Quantum bond vibrations in a C₁₈H₁₄ skeleton with two five-membered rings and one six-membered ring

In a Su–Schrieffer–Heeger model without Coulomb terms, 18 π electrons in all, each of spin ½, move on 18 carbon atoms, bonded along 1–2–3–4–5–6–7–8–9–10–11–12–13–5, 6–11, 8–14–15–16–17–18–14. The one-electron matrix h has −t on each of the 20 bonds, and each t is the coordinate of its own untruncated oscillator, with the potential (t − 1)²/κ and the quantum ω. In units of an unstrained bond's hopping, κ = 0.8 and ω = 0.1. Enclose the ground energy E, counted from the free oscillators' zero-point energy.

Bounds are rounded outwards (lower ones down, upper ones up), and both terms of a bond's energy are rounded so as to lower it. The tables' gaps come from the printed numbers.

At t = 1, det(x + h) = (x² + x − 1)(x¹⁶ − x¹⁵ − 18x¹⁴ + 17x¹³ + 128x¹² − 115x¹¹ − 460x¹⁰ + 397x⁹ + 886x⁸ − 743x⁷ − 890x⁶ + 739x⁵ + 409x⁴ − 354x³ − 51x² + 61x − 7). The occupied Hückel levels are −2.444, −2.161, −1.757, −1.527, −1.265, −0.889, −0.785, −0.618, −0.429, which before rounding give −23.752. A Lewis structure that doubles 1–2, 3–4, 5–13, 6–7, 8–14, 9–10, 11–12, 15–16, 17–18, at t = 1.8, gives E ≤ −9·2.8 = −25.2.

At any geometry the electrons' energy is at least −tr|X|, with X = h − μ, and tr|X| ≤ tr(A + XA⁻¹X)/2 for every matrix A > 0. That is quadratic in the t's, so H lies above a set of softened harmonic oscillators. For μ = 0 and a diagonal A, each atom adds −A/2. A bond gains −ct², with c the mean of 1/A on its two atoms, and its ground energy is −c/(1 − κc) + (ω/2)(√(1 − κc) − 1).
A = 2.3, as in McClelland's bound, gives E ≥ −18·1.15 − 20(0.6667 + 0.0097) = −34.228. Better, take A = 1.7 on the one atom with one bond, 2.2 on the twelve atoms with two bonds and 2.6 on the five atoms with three bonds:
one bond of type 1–2: c = 195/374, 1 − κc = 109/187, energy −0.8945 − 0.0119
seven bonds of type 2–2: c = 5/11, 1 − κc = 7/11, energy −0.7143 − 0.0102
nine bonds of type 2–3: c = 60/143, 1 − κc = 95/143, energy −0.6316 − 0.0093
three bonds of type 3–3: c = 5/13, 1 − κc = 9/13, energy −0.5556 − 0.0084
So E ≥ −(1·1.7 + 12·2.2 + 5·2.6)/2 − 1·0.9064 − 7·0.7245 − 9·0.6409 − 3·0.564 = −33.988.

From above, relaxing the bonds to t = 1 + κp, with p the bond order, moves the levels to −3.52, −3.15, −2.65, −2.29, −1.85, −1.41, −1.24, −0.99, −0.64, at an elastic cost of 5.888. From the unrounded levels, that determinant gives E ≤ −29.600, and mixing in states with one phonon and one electron–hole pair gives E ≤ −29.681 (50 ms). The unrounded levels' HOMO–LUMO gap goes from 0.281 to 0.458. The tables give upper minus lower bound relative to the upper bound's gain over Hückel, here 5.929. The choice A = |X|, with μ at the Fermi level, makes the inequality exact at one geometry. At the relaxed one its diagonal is 1.51, 2.11, 1.82, 1.98, 2.10, 2.25, 1.90, 2.27, 1.95, 1.97, 2.23, 1.84, 1.94, 2.13, 1.85, 1.89, 1.89, 1.85. The first two rows are worked above, and the last bound is a separate certificate with a full matrix A.
A | E ≥ | gap
a number | −34.228 | 77%
by number of bonds | −33.988 | 73%
|X| with every t ≈ 1.47 | no bound: the oscillators are unstable | undefined
|X| at the relaxed geometry | no bound: the oscillators are unstable | undefined
optimized (50 ms) | −30.104 | 7.1%

The optimized A leaves frequencies of 0.26 to 0.82 times ω. Against the determinant it loses 0.504, 18% of that in the potential's minimum and 82% in zero-point energy, while the phonon admixture gains 0.081. Uncertified:
bonds | Hückel p | relaxed t | mean t in the lower bound
1–2 | 0.80 | 1.68 | 1.69
2–3 | 0.55 | 1.39 | 1.37
3–4 | 0.65 | 1.54 | 1.57
4–5 | 0.61 | 1.49 | 1.45
5–6 | 0.36 | 1.24 | 1.28
5–13 | 0.54 | 1.41 | 1.42
6–7 | 0.68 | 1.57 | 1.54
6–11 | 0.53 | 1.43 | 1.41
7–8 | 0.53 | 1.42 | 1.44
8–9 | 0.61 | 1.51 | 1.46
8–14 | 0.44 | 1.33 | 1.35
9–10 | 0.67 | 1.53 | 1.55
10–11 | 0.60 | 1.50 | 1.47
11–12 | 0.47 | 1.33 | 1.36
12–13 | 0.73 | 1.61 | 1.58
14–15, 14–18 | 0.56 | 1.45 | 1.42
15–16, 17–18 | 0.69 | 1.56 | 1.57
16–17 | 0.60 | 1.47 | 1.43

one change | range of relaxed t | E ≥, relaxed A | E ≥, optimized A | E ≤ | gap
ω = 0.03 | as above | unstable | −29.797 | −29.626 | 2.9%
ω = 0.3 | as above | unstable | −30.837 | −29.813 | 17%
ω = 0.5 | as above | unstable | −31.470 | −29.920 | 25%
ω = 1 | as above | unstable | −32.862 | −30.130 | 43%
κ = 0.1 | 1.03 to 1.08 | −24.557 | −24.554 | −24.493 | 8.2%
κ = 0.2 | 1.07 to 1.16 | −25.361 | −25.351 | −25.233 | 8.0%
κ = 0.3 | 1.10 to 1.25 | −26.166 | −26.145 | −25.974 | 7.7%
κ = 1.2 | 1.34 to 2.12 | unstable | −33.309 | −32.697 | 6.8%
κ = 1.5 | 1.42 to 2.42 | unstable | −35.752 | −35.056 | 6.2%